Certifying the spin gap of a C₁₄H₁₄ hydrocarbon with one hexagon in the Hubbard model

The molecule is C₁₄H₁₄, with the SMILES C=CC(C=C)=C1C(C=C)=CC=CC1=C. Its 14 carbons, numbered in that order, have one π orbital each, and the 14 bonds are 1–2–3–4–5, 6–7–8–9, 10–11–12–13–14, 3–6, 6–13 and 7–10. The Hamiltonian is H = −Σ tᵢⱼhᵢⱼ + U Σ nᵢ↑nᵢ↓, where hᵢⱼ = Σσ (c†ᵢσ cⱼσ + h.c.) hops along a bond. The hopping tᵢⱼ is 0.9 on 2–3, 3–4, 6–7, 6–13, 7–8, 10–11 and 12–13, and 1.1 on the other bonds, with U = 1.5.

For 14 π electrons in this finite lattice model, E(M) is the lowest energy with Sᶻ = M, that is, with total spin at least M. Is the ground state a singlet, and by what margin?

Bounds are rounded outwards (lower ones down, upper ones up). Gaps and percentages come from the rounded numbers.

The Hückel levels are ±2.308, ±1.765, ±1.550, ±1.150, ±1.100, ±0.820 and ±0.297, so 14 free electrons close a shell below a gap of 0.594. Atom by atom, the frontier orbitals are (0.32, 0.09, −0.37, 0.09, 0.32, −0.24, 0.24, −0.06, −0.21, 0.31, −0.19, −0.30, 0.13, 0.48) at −0.297 and (0.32, −0.09, −0.37, −0.09, 0.32, 0.24, 0.24, 0.06, −0.21, −0.31, −0.19, 0.30, 0.13, −0.48) at 0.297. Atoms 1, 3, 5, 7, 9, 11 and 13 form one sublattice, against seven in the other, so Lieb's theorem gives S = 0, but not the size of the gap.

Free electrons have −17.98 at M = 0 and −17.39 at M = 1. With the interaction, matrix-product states of bond dimension 200 give E(0) ≤ −13.384 and E(1) ≤ −12.910.

The trial states suggest Δ = E(1) − E(0) ≈ 0.474, but a positive lower bound on Δ needs a lower bound on E(1) above −13.384. We minimize ⟨H⟩ over moments for which ⟨A†B⟩ is a positive semidefinite matrix, and verify the dual solution in interval arithmetic. The sector enters as ⟨A†Z⟩ = 0 for Z = Σnᵢ − 14 and, for M = 1, the total Sᶻ − 1. Moments are averaged over particle–hole conjugation and the symmetry (1↔5, 2↔4). Rung 0 draws A and B from 1, cᵢσ, nᵢ, nᵢ↑nᵢ↓, cᵢ↑cᵢ↓ and the spins Sᵢ, and each later rung adds a family, all together with adjoints, spin-rotated images and i ↔ j.

rung | added | moments | seconds | E(0) ≥ | E(1) ≥ | Δ ≥ | Δ ≤
0 | – | 325 and 574 | 0.3 | −17.983 | −17.388 | −4.004 | 5.073
1 | nᵢ↓cᵢ↑ on the 14 atoms | 424 and 779 | 0.5 | −13.731 | −13.293 | 0.091 | 0.821
2 | Sᶻᵢcⱼ↑ + S⁻ᵢcⱼ↓ on the 14 bonds | 793 and 1565 | 2.7 | −13.535 | −13.078 | 0.306 | 0.625
3 | Sᶻᵢcₖ↑ + S⁻ᵢcₖ↓ on the 18 pairs i, k two bonds apart | 1645 and 3348 | 19 | −13.462 | −13.031 | 0.353 | 0.552
4 | c†ᵢσ cⱼσ′ and cᵢσ cⱼσ′ on the 14 bonds | 2088 and 4320 | 45 | −13.456 | −13.023 | 0.361 | 0.546

Rung 1 is the first to prove Δ > 0, and the last bracket is 39% as wide as the expected gap. So the ground state is a singlet, and these bounds put every other spin at least 0.361 higher. The differences of each rung's two lower bounds, 0.438, 0.457, 0.431 and 0.433 from rung 1 on, are only estimates. At rung 2, a rotation-invariant mixture with only ⟨S²⟩ ≥ 2 has 793 moments and gives E(1) ≥ −13.535, a loss of 0.457.

Some uncertified moments at rung 4, beside the symmetry-averaged trial states', are:

moment | M = 0, optimum | M = 0, trial | M = 1, optimum | M = 1, trial
⟨Sᶻ₁⟩ | 0.000 | 0.000 | 0.125 | 0.133
⟨Sᶻ₂⟩ | 0.000 | 0.000 | −0.016 | −0.026
⟨Sᶻ₃⟩ | 0.000 | 0.000 | 0.149 | 0.171
⟨Sᶻ₆⟩ | 0.000 | 0.000 | 0.057 | 0.054
⟨Sᶻ₇⟩ | 0.000 | 0.000 | 0.052 | 0.048
⟨Sᶻ₈⟩ | 0.000 | 0.000 | −0.004 | −0.008
⟨Sᶻ₉⟩ | 0.000 | 0.000 | 0.053 | 0.039
⟨Sᶻ₁₀⟩ | 0.000 | 0.000 | 0.094 | 0.092
⟨h₁₂⟩ | 1.727 | 1.747 | 1.623 | 1.636
⟨h₂₃⟩ | 0.773 | 0.749 | 0.892 | 0.891
⟨h₃₆⟩ | 1.363 | 1.394 | 1.027 | 0.977
⟨h₆₇⟩ | 0.822 | 0.792 | 1.007 | 1.052
⟨h₆,₁₃⟩ | 0.757 | 0.742 | 0.905 | 0.929
⟨h₇₈⟩ | 0.718 | 0.702 | 0.774 | 0.737
⟨h₇,₁₀⟩ | 1.463 | 1.500 | 1.223 | 1.226
⟨h₈₉⟩ | 1.759 | 1.771 | 1.708 | 1.746

For other values of U the first rungs give these lower bounds on Δ.

U | E(0) ≤ | E(1) ≤ | difference | rung 1 | rung 2
1 | −14.772 | −14.270 | 0.502 | 0.300 | 0.410
2 | −12.135 | −11.682 | 0.453 | −0.118 | 0.205
4 | −8.415 | −8.024 | 0.391 | −0.702 | −0.107
8 | −4.855 | −4.595 | 0.260 | −0.869 | −0.272
16 | −2.539 | −2.399 | 0.140 | −0.586 | −0.199